Magnetization steps of spins 1/2 on an open chain of 12

All 12 sites have spin s = 1/2. H = Σ J Sᵢ·Sⱼ over 11 bonds:
J = 1 on 1–2, 2–3, 3–4, 4–5, 5–6, 6–7, 7–8, 8–9, 9–10, 10–11, 11–12
Bound the lowest energy E(S) of each total spin. With M the total Sᶻ, which M are provably the ground state's in H − hM?

Bounds on E(S) are rounded outwards (lower ones down, upper ones up), and the largest ε is rounded up. Gaps, steps and percentages come from the printed numbers.

The polarized state has E(6) = 11×0.25 = 2.75. A magnon Σ uᵢS⁻ᵢ lowers this by ε if εuᵢ = Σⱼ J sⱼ(uᵢ − uⱼ). Here Σⱼ J sⱼ is 0.5 on {1,12} and 1 on {2…11}, which leads to ε(ε − 1/2)(ε − 1)(ε − 3/2)(ε² − 2ε + 1/4)(ε² − 2ε + 1/2)(ε⁴ − 4ε³ + 5ε² − 2ε + 1/16) = 0. The largest ε is the top root of ε⁴ − 4ε³ + 5ε² − 2ε + 1/16, just under 1.966. Magnons are bosons whose hard cores and SᶻSᶻ repulsion (J > 0) only raise the energy, so E(6 − k) ≥ 2.75 − 1.966k, and ε is the saturation field.

For S = 1, split H − (1/6)M into solvable pieces, whose minima add up to a lower bound. S(A) sums the spins on the sites A, and a ⊗ b → c gives the sizes of two spins and of their sum. M′ is a piece's own M:
  (1/6) S₁·S₂ − (1/6)M′ is least at 1/2 ⊗ 1/2 → 0: (1/6)×(−3/4) − (1/6)×0 = −1/8; likewise S₁₁·S₁₂
  (1/6) S₃·S₄ − (1/6)M′ is least at 1/2 ⊗ 1/2 → 0: (1/6)×(−3/4) − (1/6)×0 = −1/8; likewise S₉·S₁₀
  (1/6) S₅·S₆ − (1/6)M′ is least at 1/2 ⊗ 1/2 → 0: (1/6)×(−3/4) − (1/6)×0 = −1/8; likewise S₇·S₈
  (5/6) S₂·S(1,3) is least at 1/2 ⊗ 1 → 1/2: (5/6)×(−1) = −5/6; likewise S₁₁·S(10,12)
  (1/6) S₃·S(2,4) is least at 1/2 ⊗ 1 → 1/2: (1/6)×(−1) = −1/6; likewise S₁₀·S(9,11)
  (2/3) S₄·S(3,5) is least at 1/2 ⊗ 1 → 1/2: (2/3)×(−1) = −2/3; likewise S₉·S(8,10)
  (1/3) S₅·S(4,6) is least at 1/2 ⊗ 1 → 1/2: (1/3)×(−1) = −1/3; likewise S₈·S(7,9)
  (1/2) S₆·S(5,7) is least at 1/2 ⊗ 1 → 1/2: (1/2)×(−1) = −1/2; likewise S₇·S(6,8)
Bonds in several pieces get their full J: 5/6 + 1/6 = 1 on 1–2, 2–3; 2/3 + 2×1/6 = 1 on 3–4; 2/3 + 1/3 = 1 on 4–5; 1/2 + 1/3 + 1/6 = 1 on 5–6; 2×1/2 = 1 on 6–7 (and bonds equivalent by symmetry). The pieces' fields total 1/6 on every site. The sum is −2×1/8 − 2×1/8 − 2×1/8 − 2×5/6 − 2×1/6 − 2×2/3 − 2×1/3 − 2×1/2 = −23/4, so at M = S, E(S) ≥ −23/4 + (1/6)S.

A moment bound minimizes ⟨H⟩ requiring only ⟨O†O⟩ ≥ 0 for spin polynomials O of a given degree (at degree 3, scalars and vectors on connected sites), and that S² acts as S(S+1) in the moments used. From degree 2 it also uses two facts about a sector's lowest state: ⟨[H, Sᵢ·Sⱼ×Sₖ]⟩ = 0, and ⟨[O, [H, O]]⟩ ≥ 0 for O = Σ c Sᵢ·Sⱼ. At S = 1 the sizes are 36 (<0.1 s), 801 (1 s) and 1025 (2 s) moments. Certified bounds on E(S), with the pieces retuned for each S:
S | multiplets | magnons ≥ | pieces ≥ | degree 1 ≥ | degree 2 ≥ | degree 3 ≥ | trial ≤
5 | 11 | 0.784 | 0.750 | −3.988 | 0.784 | 0.784 | 0.785
4 | 54 | −1.182 | −1.250 | −5.489 | −1.125 | −1.090 | −1.067
3 | 154 | −3.148 | −3.250 | −6.670 | −2.795 | −2.739 | −2.703
2 | 275 | −5.114 | −5.084 | −7.528 | −4.090 | −4.036 | −4.009
1 | 297 | −7.080 | −5.584 | −8.049 | −4.888 | −4.867 | −4.861
0 | 132 | −9.046 | −5.750 | −8.251 | −5.143 | −5.143 | −5.142

Relative to the spectrum's width, about 2.75 + 5.142 = 7.892, the worst gaps to the trial energies are 49% for magnons (at S = 0), 14% for pieces (at S = 2), 60% for degree 1 (at S = 5), 1.2% for degree 2 (at S = 3) and 0.46% for degree 3 (at S = 3).

M = S is lowest wherever its trial energy − hS is below the lower bound − hS′ of every other spin S′. That proves these steps below saturation:
  M = 0 between h = 0 and −4.867 + 5.142 = 0.275
  M = 1 between h = −4.861 + 5.143 = 0.282 and −4.036 + 4.861 = 0.825
  M = 2 between h = −4.009 + 4.867 = 0.858 and −2.739 + 4.009 = 1.27
  M = 3 between h = −2.703 + 4.036 = 1.333 and −1.09 + 2.703 = 1.613
  M = 4 between h = −1.067 + 2.739 = 1.672 and 0.784 + 1.067 = 1.851
  M = 5 between h = 0.785 + 1.09 = 1.875 and 2.75 − 0.785 = 1.965
The widest of these, at 1/6 of the full M, spans 28% of the saturation field. The graph is bipartite, so Lieb–Mattis gives S = 0 at h = 0 without any numerics.